Bounds on the spin states of a linear σ bridge between a t₂g³ ion with an empty e_g orbital and an e_g² ion

The cluster has seven orbitals and seven electrons, with model parameters in eV:
- ion A: orbitals xz, yz, xy and z² at ε = −7, with z² raised by 1; U = 6, J = 1
- ligand L: orbital z at ε = 0; no interaction
- ion B: orbitals z² and x²−y² at ε = −7; U = 6, J = 1
Each atom has Σ εᵢnᵢ + U Σ nᵢ↑nᵢ↓, plus Kanamori's (U − 5J/2)nᵢnⱼ − 2J Sᵢ·Sⱼ + J(c†ᵢ↑c†ᵢ↓cⱼ↓cⱼ↑ + h.c.) for each pair of its orbitals. The hopping −t Σσ (c†ᵢσ cⱼσ + h.c.) has t = 1.2 for A(z²)–L(z) and B(z²)–L(z).

E(S) is this finite model's lowest energy with total spin S, measured from −23 eV, the rounded minimum without hopping. Which spin is lowest, and how much of the Hilbert space does a proof need?

Bounds are rounded outwards (lower ones down, upper ones up, after a tiny safety margin that can shift even round values). Differences and percentages come from the printed numbers.

Write n(s) for an atom with n electrons and spin s. The atomic multiplets used below are
- A: 3(3/2) at −12; 3(1/2) at −9; 4(2) at −9; 4(1) at −5; 5(3/2) at 3
- L: 0 for any filling
- B: 1(1/2) at −7; 2(1) at −11; 2(0) at −9; 3(1/2) at −8

Sort the states of spin S into classes by the multiplet on each atom. If a state's parts have lengths xₖ, then ⟨H⟩ ≥ Σ fₖxₖ² − 2Σ τₖₗxₖxₗ, where fₖ is class k's atomic energy and τₖₗ, for l < k, is the norm of the hopping between two classes. So this comparison matrix's lowest eigenvalue bounds E(S) from below. H also conserves the parity of the electron count in each of {A(z²), L(z), B(z²)}, A(xz), A(yz), A(xy) and B(x²−y²), so each parity sector can have its own matrix, and E(S) is at least the least of their bounds. Numerically a lowest state lies in (odd, odd, odd, odd, odd) for S = 1/2, 3/2 and 5/2. There the matrix has 19 classes for S = 1/2, 19 classes for S = 3/2 and nine classes for S = 5/2, of which the table lists the main ones.

class | A L B | f | τ to earlier rows, S = 1/2 | τ to earlier rows, S = 3/2 | τ to earlier rows, S = 5/2 | x² at the bound, S = 5/2 | true weight
1 | 3(3/2) 2(0) 2(1) | 0 | – | – | – | 0.746 | 0.765
2 | 3(3/2) 2(0) 2(0) | 2 | no such state | – | no such state | – | –
3 | 3(1/2) 2(0) 2(1) | 3 | – | – | no such state | – | –
4 | 3(3/2) 1(1/2) 3(1/2) | 3 | 1.20 to 1 | 1.20 to 1, 1.20 to 2 | 1.20 to 1 | 0.084 | 0.084
5 | 4(2) 1(1/2) 2(1) | 3 | 1.34 to 1 | 1.34 to 1 | 1.34 to 1 | 0.133 | 0.120
6 | 4(2) 1(1/2) 2(0) | 5 | no such state | 1.34 to 2 | – | 0.0008 | 0.0005
7 | 3(1/2) 1(1/2) 3(1/2) | 6 | 1.20 to 3 | 1.20 to 3 | no such state | – | –
8 | 4(2) 0(0) 3(1/2) | 6 | no such state | 1.20 to 4, 1.47 to 5, 0.849 to 6 | 1.20 to 4, 1.47 to 5, 0.849 to 6 | 0.016 | 0.012
9 | 4(1) 1(1/2) 2(1) | 7 | 1.04 to 1, 1.47 to 3 | 1.04 to 1, 1.47 to 3 | 1.04 to 1 | 0.013 | 0.014
10 | 4(2) 2(0) 1(1/2) | 7 | no such state | 1.47 to 5, 0.849 to 6 | 1.47 to 5, 0.849 to 6 | 0.005 | 0.003
11 | 4(1) 1(1/2) 2(0) | 9 | – | 1.04 to 2 | no such state | – | –
12 | 4(1) 0(0) 3(1/2) | 10 | 1.20 to 4, 1.20 to 7, 1.47 to 9, 0.849 to 11 | 1.20 to 4, 1.20 to 7, 1.47 to 9, 0.849 to 11 | no such state | – | –
13 | 4(1) 2(0) 1(1/2) | 11 | 1.47 to 9, 0.849 to 11 | 1.47 to 9, 0.849 to 11 | no such state | – | –
14 | 5(3/2) 0(0) 2(1) | 15 | 1.34 to 5, 1.04 to 9 | 1.34 to 5, 1.04 to 9 | 1.34 to 5, 1.04 to 9 | 0.002 | 0.001
the rest | … | … | … | … | … | 0.00004 | 0.00003

With their entries unrounded, the whole matrices' lowest eigenvalues are at least −1.018, −1.217 and −1.109. Next, keep all states below a cut in f. Alone they give an upper bound. Keeping their coupling to the rest, whose own block is replaced by floors from its comparison matrix, gives a lower bound. For S = 5/2 the cuts keep 1, 4, 16, 36 and 40 of 48 states. The last row is a verified diagonalization, and the others took 4.2 s in all.

method | E(1/2) | E(3/2) | E(5/2)
classes by charge alone | ≥ −1.635 | ≥ −1.734 | ≥ −1.298
classes by multiplet | ≥ −1.018 | ≥ −1.301 | ≥ −1.113
classes by multiplet and parity | ≥ −1.018 | ≥ −1.217 | ≥ −1.109
cut at 1 eV | [−1.018, 0.001] | [−1.217, 0.001] | [−1.109, 0.001]
cut at 3 eV | [−1.018, 0.001] | [−1.217, 0.001] | [−1.109, 0.001]
cut at 6 eV | [−1.018, −0.843] | [−1.067, −0.843] | [−1.109, −0.843]
cut at 10 eV | [−1.017, −0.954] | [−1.041, −0.990] | [−1.067, −1.044]
cut at 16 eV | [−1.001, −0.999] | [−1.026, −1.025] | [−1.067, −1.065]
all states | [−1.0001, −1.0000] | [−1.0260, −1.0259] | [−1.0661, −1.0660]

For S = 5/2 the multiplet bound in the sector shown misses the last row's upper end by 0.043 eV, or 4.0% of |E(5/2)|, which measures the gain from hopping. Making the true state's couplings between classes all negative changes nothing, so the slack comes from its parts not attaining the norms and floors. The ground state is a sextet, as the same diagonalization puts the spins not shown at or above 2.99 eV, and the quartet is 40.0 to 40.2 meV higher. Given its upper bound, the rows down to the cut at 10 eV already exclude the other spins shown. Comparing the bounds by multiplet and parity with each other would wrongly favour S = 3/2. Successive intervals from S = 1/2 are in the ratio 1 : 1.55, where a Heisenberg coupling gives 1 : 5/3 and pure double exchange gives equal ones.

With every hopping scaled, the bound by multiplet and parity and a numerical eigenvector give these brackets.

factor | E(1/2) | E(3/2) | E(5/2) | width/|E(5/2)|
0.25 | [−0.07580, −0.07571] | [−0.0773, −0.0758] | [−0.07655, −0.07620] | 0.46%
0.5 | [−0.2894, −0.2881] | [−0.310, −0.290] | [−0.2994, −0.2948] | 1.6%
1.5 | [−2.022, −1.943] | [−2.572, −2.026] | [−2.257, −2.138] | 5.6%
2 | [−3.257, −3.028] | [−4.186, −3.200] | [−3.604, −3.395] | 6.2%